Is there a gap in a qubit chain with the move 001 ↔ 100?

Each site of an infinite chain has the states |0⟩, |1⟩, and H = Σhᵢ, where hᵢ acts on 3 consecutive sites as P₁ + (1/2)P₂, with orthogonal projectors on
P₁: |001⟩ − 3|100⟩
P₂: |010⟩
Bound Δ, the infimum of the positive spectrum over all finite defects and domain walls between zero-energy states.

All bounds are rounded outwards (lower ones down, upper ones up).

The moves conserve the count N(1). Up to period 3, the repeating patterns on which no term acts are 0, 1 and 011.

Upper bounds. H maps a finite defect in such patterns only to other shapes and positions of it, and any positive level among these is at least Δ (z is the Bloch phase per step, tried at ±1). A search of hundreds of defects for low levels gave these examples:
- …000 1 000… only hops, in steps of 2. On it 10H = 15 − 3z − 3z⁻¹. At z = 1 this is 9/10.
- …110110 0 011011… and …101101 00 101101… form a closed class, which travels in steps of 3. On it 10H = [[10,−3−3z⁻¹], [−3−3z,20]]. At z = 1 the lowest level is (15 − √61)/10 ≤ 0.7190.
- …111 00 111… only hops, in steps of 1. On it 10H = 10 − 3z − 3z⁻¹. At z = 1 this is 2/5.
- …000 111… reaches more than 1000 shapes. Keeping 3, 10, 40, 200, 1000 of them, always adding the narrowest neighbour (widths up to 4, 7, 10, 13, 17), and minimizing ⟨H²⟩/⟨H⟩, which ignores zero modes, gives Δ ≤ 0.137, 0.0374, 0.0359, 0.0359, 0.0359.

On 4 sites, h₁+h₂ splits the strings on which it acts into connected classes:
0001 0100: [[1,−3], [−3,14]]/10, characteristic polynomial 20x² − 30x + 1, eigenvalues (15 − √205)/20, (15 + √205)/20
0010 1000: [[6,−3], [−3,9]]/10, characteristic polynomial 20x² − 30x + 9, eigenvalues (15 − 3√5)/20, (15 + 3√5)/20
0011 1001 1100: [[1,−3,0], [−3,10,−3], [0,−3,9]]/10, eigenvalues 0, 7/10, 13/10
0101 (and 1 more with this spectrum): 1/2

On 5 sites, h₁+h₂+h₃ has these classes:
00001 00100 10000 (and 2 more with this spectrum): [[1,−3,0], [−3,15,−3], [0,−3,9]]/10, characteristic polynomial 200x³ − 500x² + 282x − 9, eigenvalues 0.0339, 0.793, 1.67
00010 01000: [[6,−3], [−3,14]]/10, eigenvalues 1/2, 3/2
00101 10001 10100: [[6,−3,0], [−3,10,−3], [0,−3,14]]/10, characteristic polynomial (x − 1)(50x² − 100x + 33), eigenvalues (10 − √34)/10, 1, (10 + √34)/10
00111 10011 11001 11100: [[1,−3,0,0], [−3,10,−3,0], [0,−3,10,−3], [0,0,−3,9]]/10, characteristic polynomial x(x − 1)(50x² − 100x + 41), eigenvalues 0, (10 − 3√2)/10, 1, (10 + 3√2)/10
01010: 1
01011 (and 2 more with this spectrum): 1/2

Lower bounds. Let εₘ be the least nonzero level of m consecutive terms with open ends. Terms more than 2 apart commute, so their products are ≥ 0, and ‖h‖ ≤ 1. Squaring the block and adding its translates, as Knabe did, then gives Δ ≥ (mεₘ − 2²)/(m − 2), which no length below makes positive. A semidefinite program also looks for a γ for which H² − γH splits into positive m-term pieces and positive distant products, so Δ ≥ γ.
m | largest matrix | εₘ ≥ | in the class of | unknowns in the program | γ | seconds
3 | 4 | 0.0339 | 00001 | 11 | fails (≈ −0.62) | 0.01
4 | 6 | 0.00344 | 001110 | 37 | fails (≈ −0.0052) | 0.03
5 | 10 | 0.000376 | 0011110 | 109 | none | 0.04
6 | 15 | 0.00004 | 00111110 | 305 | none | 0.1
7 | 21 | 0.000004 | 001111110 | 842 | none | 0.3
8 | 35 | 0.0000005 | 0011111110 | 2329 | none | 3
9 | 56 | 0.00000005 | 00111111110 | 6488 | none | 44

So Δ ≤ 0.0359, and none of these lower bounds is positive.